2 + 5 unequal charges on the sphere S² with the Gaussian core exp(−3r²)

7 classical particles lie on the unit sphere in ℝ³: 2 of kind A with charge q = 1 and 5 of kind B with charge q = 6. A pair at chord distance r has the energy qq′ times exp(−3r²). Enclose the lowest total energy E₀.

Bounds are rounded outwards (lower ones down, upper ones up). Unless stated otherwise, gaps come from the printed bounds, and shares of the gap are rounded so that they add up.

With t = x·y = 1 − r²/2, two unit charges have f(t) = exp(6t − 6). The zonal polynomials of S² are P₁ = t, P₂ = (3t² − 1)/2, P₃ = (5t³ − 3t)/2, P₄ = (35t⁴ − 30t² + 3)/8, … By the addition theorem, Σ_ij z_i z_j P_k(t_ij) ≥ 0 for any weights z.

First take z = q. Then any h = Σ c_k P_k ≤ f with c₁, c₂, … ≥ 0 gives E₀ ≥ [1024c₀ − 182h(1)]/2, as Σq = 32 and Σq² = 182. That is the Delsarte–Yudin problem for M = 512/91 ≈ 5.626 equal particles. If their low multipoles vanished, a particle's partners would have Σ t^j = M⟨t^j⟩ − 1, with the uniform average ⟨t^j⟩, that is −1, 0.8755, −1, … The best h of degree m touches f at the nodes t of their Gauss or Radau rule, with weights w, and proves 91 Σ w f. The table uses the unrounded t and w.
m | t (w) | f(t) | lower bound
1 | −0.216 (4.63) | 0.0006776 | 0.285
2 | −1 (0.87), −0.034 (3.76) | 6.144×10⁻⁶, 0.002017 | 0.689

A single h touches f at the same t for all pairs, whatever their charges. Instead give pairs of the kinds a and b their own h_ab = c_ab + Σ G_k[a, b] P_k ≤ f. If the matrices G_k are positive semidefinite, each multipole term T_k = ½ Σ_ij q_i q_j G_k[a_i, a_j] P_k(t_ij) is nonnegative, and E is a constant plus Σ_pairs qq′(f − h_ab) + Σ T_k. A certificate of degree 3, checked in interval arithmetic, is
h_AA = 0.039109 + 0.14375 P₁ + 0.15598 P₂ + 0.11377 P₃
h_AB = 0.021575 + 0.04976 P₁ + 0.04241 P₂ + 0.01695 P₃
h_BB = 0.008226 + 0.01723 P₁ + 0.01154 P₂ + 0.00253 P₃
The G_k pass an exact positivity test, with determinants 7.5×10⁻⁷, 1.4×10⁻⁶, 5.4×10⁻⁷. The constant is qq′c_ab for each pair, less ½q² Σ_k G_k[a, a] for each particle:
E₀ ≥ 1 × 0.039109 + 60 × 0.021575 + 360 × 0.008226 − 1 × 0.4135 − 90 × 0.0313 = 1.064469.

Semidefinite programs give the best certificates. The middle columns are the dual optimum's nearest shell with at least 0.05 partners, as t (partners), and are uncertified.
degree | A around A | A around B | B around B | lower bound | seconds
1 | 0.061 (1) | −0.086 (2) | −0.233 (4) | 0.313 | 0.07
2 | 0.404 (1) | 0.176 (1.49) | −0.052 (3.28) | 0.881 | 0.1
3 | 0.609 (0.86) | 0.237 (1.24) | −0.03 (3.23) | 1.065 | 0.1
4 | 0.609 (0.86) | 0.237 (1.24) | −0.03 (3.23) | 1.065 | 0.1
7 | 0.616 (0.54) | 0.245 (1.3) | −0.02 (3.11) | 1.0904 | 0.2
14 | 0.616 (0.63) | 0.243 (1.27) | −0.019 (3.13) | 1.0921 | 0.5

The best of 800 numerical descents (point group C2v) has its nearest pairs in these ranges (up to four in a row).
pairs | t (partners) | energy of all such pairs
A around A | 0.68 (1) | 0.14324
A around B | 0.34 (0.4), 0.11 (0.8), −0.46 (0.4), −0.92 (0.4) | 0.35150
B around B | 0.06 (0.8), −0.01 (1.6), −0.12 (0.8), −0.97 to −0.99 (0.8) | 0.68863
So 1.0921 ≤ E₀ ≤ 1.1834. Relative to the upper bound, the gap is 42% with a single h of degree 2, and with matrices 74% at degree 1, 26% at 2, 10% at 3, 10% at 4, 7.9% at 7 and 7.7% at 14.

From unrounded values, the last gap comes from f − h on AB pairs (45%), f − h on BB pairs (29%), T₂ (9%), T₅ (7%) and other terms, each no larger (10% in all). In the degree-14 certificate, the top eigenvectors of G₁, G₂, …, times the charges, weight a B 2, 1.58, 0.87 times as much as an A, against the charge ratio 6.